Five strictly correlated electrons in a row of two model atoms

On a continuous line, the density ρ is a sum of normalized peaks, with weights 3.5 for exp(−1.5|x|) and 1.5 for exp(−|x − 5|). Pairs at distance d repel with w = 1/d. V is the least mean repulsion of any plan, a joint distribution of the five positions with density ρ.

Bounds on the repulsion are rounded outwards (lower ones down, upper ones up), but the terms of a sum to the nearest. Gaps come from the printed numbers.

Let N(x) be the mean number to the left of x. For falling, convex w, Seidl's plan is optimal (Colombo, De Pascale and Di Marino): draw t uniformly from (0, 1), and put the electrons where N(x) = t, t + 1, t + 2, t + 3 and t + 4. It keeps the count in every interval as steady as whole numbers allow. Here the electrons' territories meet at x = −0.38, 0.10, 0.82 and 4.60.

To bound its energy, cut t into K equal slices. Since w is convex, a pair's mean repulsion in a slice is at least w at its mean distance (Jensen), and at most the chord of w there, drawn across all distances that the positions' ranges allow (w at the least, if they are unbounded). For K = 5, with the chords from unrounded positions:
t | ranges of the positions | mean positions | repulsion ≥ | ≤
0 to 0.2 | −∞ to −1.45, −0.38 to −0.25, 0.10 to 0.20, 0.82 to 1.14, 4.60 to 4.93 | −2.12, −0.31, 0.15, 0.97, 4.77 | 0.552 + 0.441 + 0.324 + 0.145 + 2.174 + 0.781 + 0.197 + 1.220 + 0.216 + 0.263 ≥ 6.31 | 7.27
0.2 to 0.4 | −1.45 to −0.99, −0.25 to −0.15, 0.20 to 0.31, 1.14 to 1.74, 4.93 to 5.22 | −1.19, −0.20, 0.25, 1.40, 5.07 | 1.010 + 0.694 + 0.386 + 0.160 + 2.222 + 0.625 + 0.190 + 0.870 + 0.207 + 0.272 ≥ 6.63 | 7.01
0.4 to 0.6 | −0.99 to −0.72, −0.15 to −0.06, 0.31 to 0.44, 1.74 to 3.13, 5.22 to 5.63 | −0.843, −0.105, 0.369, 2.377, 5.413 | 1.35501 + 0.82508 + 0.31056 + 0.15985 + 2.10970 + 0.40290 + 0.18123 + 0.49801 + 0.19826 + 0.32938 ≥ 6.36 | 6.77
0.6 to 0.8 | −0.72 to −0.52, −0.06 to 0.02, 0.44 to 0.60, 3.13 to 4.10, 5.63 to 6.32 | −0.616, −0.022, 0.516, 3.679, 5.936 | 1.684 + 0.883 + 0.233 + 0.153 + 1.859 + 0.270 + 0.168 + 0.316 + 0.185 + 0.443 ≥ 6.19 | 6.49
0.8 to 1 | −0.52 to −0.38, 0.02 to 0.10, 0.60 to 0.82, 4.10 to 4.60, 6.32 to ∞ | −0.447, 0.058, 0.705, 4.367, 7.322 | 1.980 + 0.868 + 0.208 + 0.129 + 1.546 + 0.232 + 0.138 + 0.273 + 0.151 + 0.338 ≥ 5.86 | 6.40

Averaging over the slices, with the last upper bound standing for V in gap/V:
K | V ≥ | V ≤ | gap/V | time
1 | 5.66 | no bound | – | 0.01 s
2 | 6.13 | 9.56 | 54% | 0.01 s
5 | 6.270 | 6.788 | 8.2% | 0.02 s
20 | 6.314 | 6.357 | 0.68% | 0.07 s
100 | 6.3183 | 6.3215 | 0.051% | 0.4 s
500 | 6.31865 | 6.31898 | 0.0052% | 2 s

The dual certificate is the Kantorovich potential u, whose slope at x is the leftward force from the other electrons when one is at x. With u(−∞) = 0, uncertified and from unrounded positions:
x | ρ | N(x) | the others | u′ | u
−3 | 0.029 | 0.020 | −0.4, 0.1, 0.8, 4.6 | 0.33 | 1.10
−2 | 0.13 | 0.088 | −0.3, 0.1, 0.9, 4.8 | 0.71 | 1.58
−1 | 0.59 | 0.392 | −0.2, 0.3, 1.7, 5.2 | 2.15 | 2.84
0 | 2.6 | 1.755 | −0.6, 0.6, 3.9, 6.1 | 0.11 | 6.36
1 | 0.60 | 3.123 | −1.8, −0.3, 0.2, 4.8 | −2.06 | 3.01
2 | 0.17 | 3.450 | −0.9, −0.1, 0.3, 5.3 | −0.61 | 1.84
3 | 0.13 | 3.582 | −0.7, −0.1, 0.4, 5.6 | −0.18 | 1.48
4 | 0.28 | 3.772 | −0.5, 0.0, 0.6, 6.2 | 0.01 | 1.42
5 | 0.75 | 4.249 | −1.3, −0.2, 0.2, 1.2 | −0.18 | 1.33
6 | 0.28 | 4.724 | −0.6, 0.0, 0.5, 3.8 | −0.29 | 1.10
7 | 0.10 | 4.898 | −0.4, 0.1, 0.7, 4.4 | −0.21 | 0.84
8 | 0.037 | 4.963 | −0.4, 0.1, 0.8, 4.5 | −0.13 | 0.68
9 | 0.014 | 4.986 | −0.4, 0.1, 0.8, 4.6 | −0.09 | 0.57

Moving the peaks, with their shapes fixed (K = 200):
centres | V ≥ | V ≤
0, 2.5 | 7.8067 | 7.8081
0, 3.75 | 6.8156 | 6.8169
0, 7.5 | 5.8811 | 5.8823
0, 10 | 5.6914 | 5.6926